15 particles with the Coulomb repulsion 1/r in a periodic 2D cell

15 identical classical particles lie in a periodic cell of area 15, which is a rhombus with cos γ = 1/4. They and their images interact by v(r) = 1/r, in a uniform neutralizing background. Enclose e₀, the least value of the energy per particle e.

Bounds, including those on the frustration, are rounded outwards (lower ones down, upper ones up) after allowing for numerical error, which can move even a round value. Gaps come from the printed bounds.

The edges are 3.936, 3.936, and the wave exp(2πik·x) with indices (n₁ n₂) has k² = q/29.047, where q = 2n₁² + 2n₂² − n₁n₂. Take Ewald's split v = s + w with s = erfc(√π r)/r, and let a hat denote the Fourier transform. Then e = b + ½ Σ s(r) + ½ Σ m ŵ(k). The first sum is over a particle's partners and images, averaged over particles, and the second over k ≠ 0, with m = |Σ exp(2πik·x)|²/225. The constant is b = [−ŝ(0) − w(0)]/2 = −2. Both sums are nonnegative, so e₀ ≥ −2.0001.

A Bravais lattice fits if its reciprocal basis has integer indices with determinant ±15. The best found are:
basis | q | first three r (partners) | ½ Σ s | ½ Σ m ŵ | e, at most
(1 4) (4 1) | 30, 30 | 1.016 (4), 1.245 (2), 1.607 (2) | 0.02285 | 0.02285 | −1.9543
(3 3) (1 −4) | 27, 38 | 0.964 (2), 1.144 (4), 1.78 (4) | 0.023502 | 0.023502 | −1.9529
(3 3) (2 −3) | 27, 32 | 0.964 (2), 1.05 (2), 1.312 (2) | 0.02521 | 0.02521 | −1.9495
(1 −3) (4 3) | 23, 38 | 0.89 (2), 1.144 (2), 1.312 (2) | 0.03334 | 0.03334 | −1.9333
None of 304 numerical descents beats the first.

Following Delsarte and Yudin, move a function g(x) = Σ g_k cos(2πk·x)/15 from the first sum to the second. Both stay nonnegative if g lies below s summed over images and g_k ≥ −ŵ(k), and the bound rises by [g₀ − g(0)]/2. Linear programs find g, and Taylor bounds on boxes prove the inequality. Gaps are relative to the 0.0457 between b and the upper bound. Unused waves have g_k = 0, so their ½ Σ m ŵ is dropped, which is listed for the best trial on the same scale. The relaxed (dual) optimum can give an unused wave an impossible m ≤ −0.002, and the first with k² < 5.5 is named.
q up to | waves | lower bound | gap | dropped | violated | seconds
8 | 16 | −1.9944 | 88% | 50% | m(2 −1) = −0.37 | 0.2
18 | 30 | −1.9838 | 65% | 50% | m(2 −2) = −0.55 | 0.2
32 | 58 | −1.9679 | 30% | 3.3% | m(3 −3) = −0.037 | 0.3
62 | 102 | −1.9599 | 12% | under 0.1% | m(5 −2) = −0.29 | 0.4
95 | 158 | −1.9594 | 11% | under 0.1% | m(7 −1) = −0.021 | 0.7
138 | 230 | −1.9594 | 11% | under 0.1% | m(6 −5) = −0.22 | 0.8
So −1.9594 ≤ e₀ ≤ −1.9543.

Some waves of the best certificate, with m averaged over those related by symmetry (uncertified; 0 means zero within the solvers' tolerance):
indices | number | q | k | ŵ | ŵ + g_k | m, relaxed | m, trial
(1 0) | 4 | 2 | 0.262 | 1.95 | 1.98 | 0 | 0
(1 1) | 2 | 3 | 0.321 | 1.31 | 1.33 | 0 | 0
(1 −1) | 2 | 5 | 0.415 | 0.719 | 0.729 | 0 | 0
(3 1) | 4 | 17 | 0.765 | 0.0721 | 0.0504 | 0 | 0
(3 0) | 4 | 18 | 0.787 | 0.0616 | 0.0389 | 0 | 0
(2 −2) | 2 | 20 | 0.830 | 0.0452 | 0.0262 | 0 | 0
(3 2) | 4 | 20 | 0.830 | 0.0452 | 0.0235 | 0 | 0
(3 −1) | 4 | 23 | 0.890 | 0.0289 | 0.0110 | 0 | 0
(3 3) | 2 | 27 | 0.964 | 0.0162 | 0.00030 | 0 | 0
(4 1) | 4 | 30 | 1.016 | 0.0107 | 0 | 0.12 | 1
(3 −2) | 4 | 32 | 1.050 | 0.00811 | 0 | 0.25 | 0
(4 0) | 4 | 32 | 1.050 | 0.00811 | 0 | 0.37 | 0
(4 2) | 4 | 32 | 1.050 | 0.00811 | 0 | 0.26 | 0
(4 −1) | 4 | 38 | 1.144 | 0.00362 | 0 | 0.20 | 0
(4 3) | 4 | 38 | 1.144 | 0.00362 | 0 | 0.31 | 0
(3 −3) | 2 | 45 | 1.245 | 0.00145 | 0 | 0.048 | 1
(5 1) | 4 | 47 | 1.272 | 0.00112 | 0.00035 | 0 | 0
(4 −2) | 4 | 48 | 1.285 | 0.000989 | 0.00080 | 0 | 0
(4 4) | 2 | 48 | 1.285 | 0.000989 | 0.0015 | 0 | 0
(5 2) | 4 | 48 | 1.285 | 0.000989 | 0.00030 | 0 | 0
(5 5) | 2 | 75 | 1.607 | 3.50×10⁻⁵ | 0.00074 | 0 | 1
Over all waves, and from unrounded values, the trial's ½ Σ (ŵ + g_k) m is 15% of the gap, with 15% from (5 5), and its pairs' s − g is the rest.

The infinite triangular crystal has e = −1.96052. This cell provably frustrates it, by between 0.0011 and 0.0063 per particle.